Ground state of 6 particles with the Coulomb repulsion 1/r in a 3D harmonic trap

6 identical classical particles move in 3 dimensions, each with the energy U = ρ²/2 at distance ρ from the centre. Each of the 15 pairs adds v = 1/r, with r the straight-line distance. Enclose the lowest energy E₀ over all configurations.

Bounds are rounded outwards (lower ones down, upper ones up). Gaps come from the printed bounds.

The tangent in r² at r = 1.82 gives v ≥ 0.82417 − 0.082939r² (rounded outwards). As Σ_pairs r² ≤ 6 Σρ², each particle is left with U − 0.497634ρ² ≥ 0, and E₀ ≥ 12.362.

The best of 600 numerical descents (point group Oh), with its particles grouped by ρ, and with distances and energies from the unrounded positions:
particles | ρ | nearest r | ΣU | Σv within
6 | 1.185 | 1.676 | 4.213024 | 8.426049
The total, verified and rounded up, gives E₀ ≤ 12.63908.

Let K(x, x′) = Σ_m K_m(ρ, ρ′) P_m(cos γ), with Legendre polynomials of the angle γ at the centre. If each K_m is a positive semidefinite form in a few functions of ρ, then Σ_ij K, with i = j included, is a sum of squares. Subtracting it and sharing the one-body terms among the pairs gives E₀ ≥ 15 min [v − 2K(x, x′) + W(x) + W(x′)] with W = [U − K(x, x)]/5. With functions adapted to the trial configuration above, a semidefinite program picks K at sampled positions, and the minimum is then bounded rigorously on small cells, and far out by the growth of U. Its dual, the relaxed optimum, is a pair distribution that no configuration need have. The table gives its (uncertified) particle count and mean ρ. Gaps are relative to 6a|v′(a)| = 3.57, with a = 1.68 the median nearest distance.
functions for m = 0, 1, … | relaxed optimum | lower bound | gap | seconds
2 1 | 6 at 1.17 | 12.382 | 7.2% | 5.1
3 2 1 | 6 at 1.18 | 12.63883 | 0.0070% | 4.4

A harmonic costs nothing on a thin shell where its own sum vanishes. On the trial's largest row, the unrounded angles give Σ_ij P_m(cos γ) = 0 for m = 1 to 2. Most of the best kernel's gap of 0.00025 is lost in passing from sampled positions to whole cells.

In all, 12.63883 ≤ E₀ ≤ 12.63908, a gap of 0.0070% against the tangent's 7.8%.